The transverse-field Ising model on a polyhedron of 7 triangles and 1 pentagon, at Γ = 3

With Pauli matrices on 7 sites, H = C − Γ Σ Xᵢ and C = Σ J ZᵢZⱼ over 13 bonds:
J = 1 on 1–2, 1–4, 2–3, 2–7, 3–4, 3–6, 4–5
J = −1 on 1–3, 2–6, 4–6, 5–6, 5–7, 6–7
Bound the lowest energy E₀.

Bounds are rounded outwards (lower ones down, upper ones up), and the values g(b) are rounded down before they are summed. Errors come from the printed bounds.

C is least, −9, in 4 configurations, such as {2,4,6} down, which frustrates 5–6, 6–7. So −9 − 7×3 = −30 ≤ E₀ ≤ −21, the energy with every X = 1. Give each site half of its bonds' energy, of size at most ½Σ|J|. Xᵢ anticommutes with that, so E₀ ≥ −3×√(3² + 1.5²) − 3×√(3² + 2²) − √(3² + 2.5²) ≥ −24.785.

No off-diagonal element is positive, so E₀ ≥ min Hψ/ψ over configurations, for any ψ > 0 (Barta). Take ψ = r^(C/2) with r = 0.849. If flipping site i raises C by 2bᵢ, then Hψ/ψ = Σ g(bᵢ) with g(b) = −b/2 − 3×0.849ᵇ, which is at least −3.824 at b = 5, −3.559 at 4, −3.336 at 3, −3.163 at 2, −3.047 at 1, −3 at 0, −3.034 at −1, −3.163 at −2, −3.403 at −3, −3.775 at −4, −4.302 at −5. The worst configuration at each value of C:
C | configurations | down spins of the worst | Hψ/ψ
−9 | 4 | {2,4,6} | 3g(4) + g(3) + 3g(1) ≥ −23.154
−7 | 6 | {1,3,5} | 2g(4) + 2g(3) + g(2) + 2g(−1) ≥ −23.021
−5 | 4 | {1,2,3} | 2g(3) + 2g(2) + 2g(1) + g(−2) ≥ −22.255
−3 | 18 | {3} | g(5) + g(2) + 2g(1) + 2g(0) + g(−3) ≥ −22.484
−1 | 32 | {2,6} | g(4) + g(2) + 2g(1) + 2g(−1) + g(−4) ≥ −22.659
1 | 26 | {1,3,6} | g(3) + g(2) + 2g(0) + 2g(−1) + g(−5) ≥ −22.869
3 | 20 | {2,3,6} | g(2) + g(1) + 2g(−1) + 2g(−2) + g(−3) ≥ −22.007
5 | 14 | {1…5} | g(1) + g(0) + 2g(−1) + g(−2) + g(−3) + g(−4) ≥ −22.456
7 | 4 | {3,6} | g(0) + 2g(−1) + 2g(−2) + g(−3) + g(−5) ≥ −23.099
So Barta's bound is E₀ ≥ −23.154.

The eigenvector certifies −22.25656 ≤ E₀ ≤ −22.25655. It has mean X ≈ 0.93, and weight ≈ 0.14 on the 4 minima of C. Optimized Barta and Rayleigh bounds, with sizes counted after symmetry, and errors from that upper end relative to the 1.25655 that it gains below −21:
  log ψ ∝ C (1 parameter): −23.136 (70%) and −22.232 (2.0%)
  a weight per bond (8 parameters): −22.709 (36%) and −22.244 (1.0%)
  + ZᵢZⱼ at distance 2 (13 parameters): −22.368 (8.9%) and −22.25604 (0.041%)
  + any function of each bᵢ (22 parameters): −22.2653 (0.70%) and −22.25654 (<0.01%)
Minimizing ⟨H⟩ subject only to ⟨O†O⟩ ≥ 0 needs no enumeration. It gives −22.329 (5.8%; 44 moments) with O spanned by 1 and single Paulis, −22.329 (5.8%; 98 moments) with bond ZZ too and −22.25666 (<0.01%; 542 moments, 0.4 s) with all bond strings.

The two simple lower bounds at other fields, each retuned, with wC shared out among the sites and the rest bounded by C's minimum:
Γ | w | anticommutation ≥ | r | Barta ≥ | E₀ ≤
0.25 | 0.15 | −10.29 | 0.491 | −9.45 | −9.17
1 | 0.5 | −14.10 | 0.674 | −11.95 | −11.17
10 | 1 | −71.24 | 0.9509 | −70.66 | −70.33